An exciton in a polarizable monolayer

The Rytova–Keldysh attraction with screening length r₀ = 1 is v = ∫₀^∞ e^(−t) dt/√(r² + t²). In excitonic units the relative motion in the continuum plane has H = −½∇² + V, with V = −v. Enclose E, the lowest level with angular momentum m = 1.

Bounds are rounded outwards (lower ones down, upper ones up), and coefficients so as to lower each tangent and raise the parabola. Gaps and percentages come from the printed numbers.

On radial functions, with measure r dr, H = −½(d²/dr² + (1/r)d/dr) + 0.5/r² + V. Near 0, v ≈ ln(1.123/r) + r, and far out v ≈ 1/r − 1/r³. Since V ≥ −1/r, the Coulomb level with no nodes, n = 3/2, gives E ≥ −1²/(2·1.5²) = −2/9. V is convex in 1/r, so it lies above its tangent at r = 2.7, −0.041 − 0.809/r. Hence E ≥ −0.041 − 0.809²/(2·1.5²) ≥ −0.1865. V is concave in r², so it lies below the parabola −0.3141 + 0.00495r² that touches at r = 4.5. Its frequency is ω = √0.0099, so E ≤ −0.3141 + 2ω ≤ −0.1151.

The positive function ψ = r (r + 0.63)^(0.2835) exp(−0.59r) has
  Hψ/ψ = V − 0.17405 + 0.21/r + 0.842265/(r + 0.63) + 0.101563875/(r + 0.63)².
Interval arithmetic shows that this exceeds −0.176 everywhere, so by Barta's theorem E does too.
Some values, each from the unrounded v:
r | r·v | V | tangent | parabola | Hψ/ψ
0.1 | 0.251 | −2.51 | −8.13 | −0.314 | 0.760
0.4 | 0.538 | −1.34 | −2.06 | −0.313 | −0.0805
0.9 | 0.731 | −0.813 | −0.940 | −0.310 | −0.160
2 | 0.881 | −0.441 | −0.446 | −0.294 | −0.175
3 | 0.930 | −0.310 | −0.311 | −0.270 | −0.174
4 | 0.955 | −0.239 | −0.243 | −0.235 | −0.174
6 | 0.977 | −0.163 | −0.176 | −0.136 | −0.172
9 | 0.989 | −0.110 | −0.131 | 0.0869 | −0.172
20 | 0.998 | −0.0499 | −0.0815 | 1.67 | −0.172

Temple's E ≥ ⟨H⟩ − variance/(ρ − ⟨H⟩) needs a floor ρ under all but one level of m = 1. The tangent at r = 6.7, with n = 5/2, gives −0.0051 − 0.9472²/(2·2.5²) ≥ −0.0769. That is used as ρ. The trial φ = r (1 + 0.77r)exp(−0.77r) has Hφ = r (1.1858 − 0.2282665r)exp(−0.77r) + Vφ, so ⟨H⟩ ≈ 0.148225 − 0.319971 = −0.171746, the first term being kinetic, with variance 6.22e-4. Subtracting 6.22e-4/0.0948 gives E ≥ −0.1784.

Lehmann's and Ritz's bounds from r (1 + αr)exp(−αr), with a geometric sequence of α chosen afresh in each row. The moments (uncertified) are Ritz's, and the variance is that of the mixture with the highest Temple bound. Gaps are relative to the binding at the best upper bound.
functions | first α | ratio | ⟨r⟩ | ⟨v⟩ | variance | lower | upper | gap/binding | seconds, given the α
1 | 0.77 | – | 3.51 | 0.320 | 6.2e-4 | −0.1784 | −0.1717 | 0.039 | 0.006
2 | 0.63 | 2 | 3.90 | 0.300 | 8.6e-5 | −0.17360 | −0.17278 | 0.0047 | 0.007
3 | 0.63 | 1.5 | 3.80 | 0.305 | 5.6e-5 | −0.17344 | −0.17298 | 0.0027 | 0.008
5 | 0.6 | 1.5 | 3.80 | 0.305 | 7.0e-6 | −0.173031 | −0.172993 | 2.2e-4 | 0.01
8 | 0.3 | 1.5 | 3.79 | 0.305 | 2.5e-7 | −0.1730030 | −0.1730005 | 1.4e-5 | 0.02
12 | 0.2 | 1.5 | 3.79 | 0.305 | 4.3e-9 | −0.173000639 | −0.173000599 | 2.3e-7 | 0.02

So −0.173000639 ≤ E ≤ −0.173000599. Half of the variance comes from r < 0.70 with one function, and from r < 12 with 12. Relative to the binding energy, the earlier lower bounds fall short of the best upper one by 28% (Coulomb), 7.8% (tangent) and 1.7% (Barta). With reduced mass 0.2 and mean permittivity 4.5, the units are 1.19 nm and 269 meV, and the binding is about 46.5 meV.

Varying r₀:
r₀ | tangent | parabola | lower | upper
0.35 | −0.2139 | −0.1231 | −0.20566 | −0.20564
0.7 | −0.1988 | −0.1191 | −0.18653 | −0.18651
1 | −0.1865 | −0.1151 | −0.17301 | −0.17300
1.4 | −0.1721 | −0.1096 | −0.15840 | −0.15839
2.8 | −0.1373 | −0.0935 | −0.12523 | −0.12522